Temple and Schur bounds for Mn₄ as a butterfly

Sites 1, 2, 4 are Mn³⁺ (s = 2); site 3 is Mn²⁺ (s = 5/2). H = Σ J Sᵢ·Sⱼ over 5 bonds (model values, cm⁻¹):
J = 10 on 2–4
J = 9 on 1–4
J = 4 on 1–2
J = 2 on 1–3, 2–3
Bound E(S), the lowest energy of total spin S, and find the ground state's spin.

Bounds are rounded outwards (lower ones down, upper ones up), and the squared elements w and the terms of Schur's sum are rounded up. Errors and differences come from the printed numbers.

With S(…) summing spins, H is H₀ = 4 S₁·S₂ + 9 S(1,2)·S₄ + 2 S(1,2,4)·S₃ plus V = S₂·S₄ − 2 S₃·S₄. If S(1,2) and S(1,2,4) have spins a and b, H₀ has Kambe's levels ε = −2.5 a(a+1) + 3.5 b(b+1) + S(S+1) − 59.75. Piece by piece,
  S₂·S₄ ≥ −2×(2 + 1) = −6
  −2 S₃·S₄ ≥ −2×(5/2)×2 = −10
So V ≥ −6 − 10 = −16.

By Weyl, a sector's nth level is at least its nth ε − 16; ρ is this bound for n = 2. Its first Kambe state has ⟨H⟩ = η ≥ E, where each bond of V adds J × projection factors × the dot product of the groups it joins. V's squared elements w to other states follow from 6j symbols, and only nonzero ones are listed. Temple gives E ≥ η − Σw/(ρ − η) if η < ρ. The Schur complement gives E ≥ L if L < ρ and Σ w/(ε − 16 − L) ≤ η − L.

S = 1/2, 9 multiplets: (a, b) = (4, 2) at ε = −88, (3, 2) at −68, (4, 3) at −67, (2, 2) at −53, …
  η = −88 + 1×(1/2)×(−10) − 2×(−2/3)×(−7) = −307/3, between −102.3334 and −102.3333, and ρ = −84.
  To (3, 2) at −68: w < 1.286
  To (4, 3) at −67: w = 2²×25/18 < 5.556
  Temple: E ≥ −102.3334 − 6.842/18.3333 ≥ −102.707.
  Schur: L = −102.685 works, as 1.286/18.685 + 5.556/19.685 ≤ 0.0689 + 0.2823 = 0.3512 ≤ 0.3516.

S = 3/2, 15 multiplets: (a, b) = (4, 2) at ε = −85, (3, 1) at −79, (3, 2) at −65, (2, 1) at −64, …
  η = −85 + 1×(1/2)×(−10) − 2×(−2/3)×(−11/2) = −292/3, between −97.3334 and −97.3333, and ρ = −95.
  To (3, 2) at −65: w < 1.286
  To (4, 3) at −64: w = 2²×320/63 < 20.32
  Temple: E ≥ −97.3334 − 21.606/2.3333 ≥ −106.594, worse than Weyl's −101.
  Schur: L = −98.505 works, as 1.286/17.505 + 20.32/18.505 ≤ 0.0735 + 1.0981 = 1.1716 ≤ 1.1716.

Diagonalization certifies −102.557764 ≤ E(1/2) ≤ −102.557763. Errors from that upper end, relative to η − E ≈ −102.3333 + 102.557763 = 0.224463, with Schur and Ritz keeping the lowest Kambe states exactly:
  Weyl: ≥ −104 (643%)
  Temple: ≥ −102.707 (66%)
  1 state: ≥ −102.685 (57%), ≤ −102.3333 (100%)
  2 states: ≥ −102.657 (44%), ≤ −102.374 (82%)
  3 states: ≥ −102.55822 (0.20%), ≤ −102.55688 (0.39%)
  5 states: ≥ −102.557765 (<0.01%), ≤ −102.557761 (<0.01%)
Second-order perturbation theory, −102.3333 − 1.286/20 − 5.556/21 ≈ −102.662, is too low by 46% of η − E.

For other spins Weyl gives E(5/2) ≥ −96 from (4, 2), E(7/2) ≥ −89 from (4, 2), E(9/2) ≥ −80 from (4, 2), and no less for the rest. So S = 1/2 is lowest, by between −98.505 + 102.557763 = 4.052763 and −97.3333 + 102.557764 = 5.224464 cm⁻¹.